Ranking 4 shapes of H₆⁵⁺

Shape I: Sites 1–6 are fixed at (0,0,0), (1,0,1), (2,0,0), (2,1,1), (3,0,1) and (4,1,1), in units of 2.2/√2.
Shape II: Sites 1–6 are fixed at (0,2,0), (1,0,1), (1,1,0), (1,2,1), (2,1,1) and (3,2,1), in units of 2.2/√2.
Shape III: Sites 1–6 are fixed at (0,1,0), (1,0,0), (1,1,1), (1,2,0), (2,1,0) and (3,1,1), in units of 2.2/√2.
Shape IV: Sites 1–6 are fixed at (0,0,2), (0,1,1), (1,0,1), (1,1,0), (1,1,2) and (2,2,2), in units of 2.2/√2.
Each site holds a proton. An electron in ℝ³ has H = −½Δ − Σ Zᵢ/rᵢ in atomic units, Zᵢ being the 6 charges and rᵢ its distances to them. How do I, II, III and IV rank by the ground energy E, and by E + U with the nuclear repulsion U?

Bounds are rounded outwards (lower ones down, upper ones up). Differences and the percentage come from the printed bounds.

First, each one's point group, its repulsion, and the upper bound from an atomic orbital exp(−Zᵢrᵢ) on the best site:
I (C₂): U = 7/2.2 + 3/√9.68 + 2/√14.52 + 2/√24.2 + 1/6.6 is in [5.2289, 5.2290]. Site 3 feels the potential 3/2.2 + 1/3.11 + 1/3.81 ≈ 1.95, and gives E ≤ −2.39.
II (C₁): U = 8/2.2 + 2/√9.68 + 3/√14.52 + 1/4.4 + 1/√24.2 is in [5.4970, 5.4971]. Site 3 feels the potential 4/2.2 + 1/3.81 ≈ 2.08, and gives E ≤ −2.50.
III (Cs): U = 9/2.2 + 3/√9.68 + 2/√14.52 + 1/√24.2 is in [5.7832, 5.7833]. Site 3 feels the potential 4/2.2 + 1/3.11 ≈ 2.14, and gives E ≤ −2.56.
IV (Cs): U = 9/2.2 + 1/√9.68 + 4/√14.52 + 1/4.4 is in [5.6893, 5.6894]. Site 5 feels the potential 4/2.2 + 1/3.11 ≈ 2.14, and gives E ≤ −2.56.

By Lieb's monotonicity theorem, E can't fall if none of the 15 distances shrinks.
E(III) ≤ E(I): sending III's sites 1–6 to I's 2, 1, 4, 3, 5, 6 stretches R₂₃ from 2.2 to 3.81, R₂₅ from 2.2 to 4.92 and R₂₆ from 3.81 to 6.6.

Write E = −k²/2. Relative to −½Δ + k²/2, each k/rᵢ has the eigenvalue 1/n on the nth shell of Sturmians (hydrogen orbitals with exponent k) about its site. Raising these to 1/(N+1) past shell N can only strengthen the attraction, and dropping them only weaken it, so finite matrices enclose E (Birman–Schwinger). The table has these enclosures, and how many of the 6 pairs they order.
N | I | II | III | IV | by E | by E+U | time
2 | [−3.69, −1.66] | [−3.70, −1.72] | [−3.72, −1.83] | [−3.72, −1.81] | 0 | 0 | 0.1 s
4 | [−2.82, −2.41] | [−2.89, −2.58] | [−2.99, −2.73] | [−2.98, −2.69] | 0 | 0 | 0.2 s
6 | [−2.741, −2.665] | [−2.839, −2.791] | [−2.944, −2.902] | [−2.923, −2.878] | 5 | 6 | 0.5 s
8 | [−2.729, −2.705] | [−2.830, −2.810] | [−2.936, −2.919] | [−2.915, −2.897] | 6 | 6 | 2.7 s

With the best bounds above, the differences in E are IV − III in [0.004, 0.039], II − IV in [0.067, 0.105] and I − II in [0.081, 0.125]. So III < IV < II < I. The widest enclosure is 13% of the least difference between III and I, 0.19. The differences in E + U are II − I in [0.143, 0.188], IV − II in [0.087, 0.126] and III − IV in [0.054, 0.090]. So I < II < IV < III.